Temple's bound with a proved gap for a 12-site piece of the triangular lattice in the Hubbard model

The sites, with one orbital each, lie on a triangular grid:

 1   2       3
   4   5   6   7
 8   9  10  11
      12

The 21 nearest-neighbour bonds are 1–2, 4–5–6–7, 8–9–10–11, 1–4, 2–4, 2–5, 3–6, 3–7, 4–8, 4–9, 5–9, 5–10, 6–10, 6–11, 7–11, 9–12 and 10–12. The Hamiltonian is H = −t Σ hᵢⱼ + U Σ nᵢ↑nᵢ↓, where hᵢⱼ = Σσ (c†ᵢσ cⱼσ + h.c.) hops along a bond. Here t = −1 and U = 3, so energies are in units of |t|.

With four electrons and total spin 0, this finite lattice model has 1,716 multiplets, with energies E₀ ≤ E₁ ≤ …. We bound E₀ from both sides, using only products of the Hamiltonian with vectors.

Bounds are rounded outwards: lower ones (including Temple's ρ) down, and upper ones (the mean energies) up. Differences and percentages come from the printed numbers.

Temple's inequality says that a state with mean energy m and variance σ² gives E₀ ≥ m − σ²/(ρ − m), provided that m < ρ ≤ E₁. It follows from ⟨(H − E₀)(H − ρ)⟩ ≥ 0. A Ritz value for E₁ is an upper bound, so it can't serve as ρ. But the repulsion is positive, so no level Eⱼ falls as U grows, and at U = 0 all are known. The one-electron levels are −2.2256, −1.9463, −1.6084, −1.4631, −1.1800, −0.8328, 0.0529, 0.1474, 0.7245, 1.6405, 2.7054 and 3.9856. Listing their occupations from the lowest up, the free singlets begin:

level | occupations | energy
E₀ | 22 | −8.3438
E₁ | 211 | −8.0059
E₂ | 2101 | −7.8606
E₃ | 121 | −7.7266
E₄ | 202 | −7.6680
E₅ | 1201 | −7.5813
E₆ | 21001 | −7.5775
E₇ | 2011 | −7.5227
E₈ | 112 | −7.3887
E₉ | 2002 | −7.3774
E₁₀ | 12001 | −7.2982
E₁₁–E₁₂ | 1111 | −7.2434
E₁₃ | 20101 | −7.2396
E₁₄ | 210001 | −7.2303
E₁₅ | 022 | −7.1094

The free E₁ gives ρ = −8.006, but at U = 3 the best trial state has m = −7.545783, which is above it. So start from E₁₅ ≥ −7.110 and raise U in steps, with the start and the steps planned from the numerical low spectrum up to the final U. Eⱼ ≥ x means that at most j levels lie below x, so finding i of them in a window under x leaves at most j − i below the window, there and at all larger U. Residuals verify each value to 10⁻⁴ (0.06 s in all, without the planning).

U | known | eigenvalues found below that | conclusion
0.25 | E₁₅ ≥ −7.110 | −7.1167, −7.1332, −7.1393, −7.1638, −7.1936, −7.2625, −7.2740 | E₈ ≥ −7.275
0.65 | E₈ ≥ −7.275 | −7.2885, −7.3158, −7.3615, −7.3702 | E₄ ≥ −7.371
0.95 | E₄ ≥ −7.371 | −7.3742 | E₃ ≥ −7.375
1.35 | E₃ ≥ −7.375 | −7.3823 | E₂ ≥ −7.383
2.3 | E₂ ≥ −7.383 | −7.39693 | E₁ ≥ −7.398

So ρ = −7.398 is valid at U = 3, whereas such a chain from E₁₀ or E₁₁ is estimated to end near −7.54 or −7.56. The trial states are Lanczos vectors grown from the free ground singlet, which has Σ⟨nᵢ↑nᵢ↓⟩ = 0.0035 + 0.0073 + 0.0011 + 0.0202 + 0.1331 + 0.0564 + 0.0106 + 0.0037 + 0.0984 + 0.1482 + 0.0276 + 0.0024 = 0.5125, and so m ≈ −8.3438 + 3×0.5125. The tridiagonal matrix begins with −6.81, −0.40, 2.03, 3.32, 4.86 on its diagonal and 1.77, 3.89, 5.25, 5.78 beside it. Lehmann's bound is Temple's for the vector of the same Krylov space that makes it highest. Widths are shares of the 0.740 that m gains in all.

Lanczos steps | m ≥ E₀ | σ² | ρ − m | Temple | width | Lehmann | width
0 | −6.806 | 3.15 | −0.592 | no bound | – | no bound | –
1 | −7.264 | 0.947 | −0.134 | no bound | – | no bound | –
2 | −7.390 | 0.452 | −0.008 | no bound | – | no bound | –
3 | −7.452 | 0.280 | 0.054 | −12.7 | 709% | −10.9 | 466%
4 | −7.48778 | 0.151 | 0.08978 | −9.17 | 227% | −8.44 | 129%
6 | −7.519 | 0.0505 | 0.121 | −7.94 | 57% | −7.72 | 27%
8 | −7.532 | 0.0228 | 0.134 | −7.71 | 24% | −7.595 | 8.5%
10 | −7.5384 | 0.0121 | 0.1404 | −7.625 | 12% | −7.565 | 3.6%
12 | −7.542 | 0.00669 | 0.144 | −7.589 | 6.4% | −7.555 | 1.8%
15 | −7.5445 | 0.00240 | 0.1465 | −7.561 | 2.2% | −7.5484 | 0.53%
20 | −7.54562 | 0.000421 | 0.14762 | −7.5485 | 0.39% | −7.54626 | 0.086%
25 | −7.545773 | 0.000027 | 0.147773 | −7.54596 | 0.025% | −7.545839 | 0.0089%
30 | −7.545783 | 0.0000019 | 0.147783 | −7.545796 | 0.0018% | −7.545788 | 0.00068%

Taking E₀ ≈ −7.545783, after 10 steps the upper bound is off by 0.0074 and Temple's by 0.079. The inequality allows the admixed states to sit at ρ, 0.148 above E₀, while their typical excitation energy σ²/(m − E₀) is 0.0121/0.0074 ≈ 1.6. The numerical E₁ ≈ −7.307 in place of ρ would narrow Temple's last bracket by a factor of 1.62. Temple's last bound is −7.545796, and Lehmann's best gives −7.545788 ≤ E₀ ≤ −7.545783. This singlet is nondegenerate, with the next at least 0.147783 higher.